Six spin-polarized electrons on Haldane's sphere at 2l = 14 with V₃ repulsion

N = 6 spin-polarized electrons share the 15 orbitals of one Landau level on a sphere, a finite shell with l = 7. That is one flux quantum below the value 2l = 3 N − 3 of Laughlin's ν = 1/3 state. With n_m the number of pairs of angular momentum 2l − m (m odd), and Haldane's pseudopotentials V_m as coefficients,
H = n₃.
Bound the ground-state energy E.

Bounds are rounded outwards (lower ones down, upper ones up). Gaps come from the printed numbers.

The 7 numbers n_m ≥ 0 sum to 15. Spread evenly over the pair states they give 3.286, the mean energy of all 5,005 states. The occupations 111000000000111 of the L_z orbitals give E ≤ 1.672. An unrestricted determinant (90 ms) gives E ≤ 1.626. The best vector in 227 occupation states (20 ms) gives E ≤ 1.149. Gaps to the best upper bound are given as shares of the 2.137 gained below that mean.

Minimizing ⟨H⟩ over mean n_m, under conditions that every state obeys, bounds E from below. The rank-k density multipole has the square G_k = 6 + 2 Σ R_k(m) n_m ≥ 0, where the 6j symbol in R_k(m) = 15(−1)^m{7 7 14−m; 7 7 k} makes it a polynomial in x = (14 − m)(15 − m)/112 − 1: R₁ = x, R₂ = (336 x² + 3 x − 112)/221.
The G_k with k ≤ 6 leave the bound at the trivial 0. So does the full linear program, which leaves a gap of 54%.

For cubic O, O†O + OO† has no three-body part, so it constrains the n_m too. Its positivity for O = a†a†a† (T1: 17 blocks up to 3×3, 30 ms) leaves the bound as it is. Adding O = a†a†a (T2: 21 blocks up to 7×7, 70 ms) gives 0.347 (gap 38%). In all, 0.347 ≤ E ≤ 1.149, with the lower bound from the run with T2, whose own certificate isn't printed.

The mean n_m at each optimum, and the structure factor from all the unrounded n_m (uncertified):
m | x | spread evenly | linear program | + T1, T2 | best trial
1 | 0.63 | 3.86 | 4.15 | 3.10 | 3.46
3 | 0.18 | 3.29 | 0 | 0.35 | 1.15
5 | −0.20 | 2.71 | 4.49 | 5.93 | 4.45
7 | −0.50 | 2.14 | 0 | 2.04 | 1.66
9 | −0.73 | 1.57 | 6.10 | 2.97 | 3.01
11 | −0.89 | 1.00 | 0 | 0.44 | 0.63
13 | −0.98 | 0.43 | 0.25 | 0.17 | 0.64
G_k/6 for k = 1, …, 12, linear program: 0, 1.14, 1.16, 0, 0.76, 0, 0.85, 2.03, 0.12, 0.34, 1.37, 0.40.
+ T1, T2: 0.03, 0.52, 1.49, 0.56, 0.33, 0.36, 1.15, 1.50, 0.53, 0.33, 0.62, 0.41.
Best trial: 0.09, 0.84, 1.02, 0.59, 0.43, 0.47, 0.88, 1.34, 0.50, 0.46, 0.79, 0.47.

With the same H and other fluxes:
2l | E ≥ | E ≤
12 | 1.186 | 1.520
13 | 0.737 | 1.364
14 | 0.347 | 1.149
15 | 0.000 | 0.554
The cusp E(13) + E(15) − 2E(14) lies between −1.561 and 1.224, which leaves its sign open.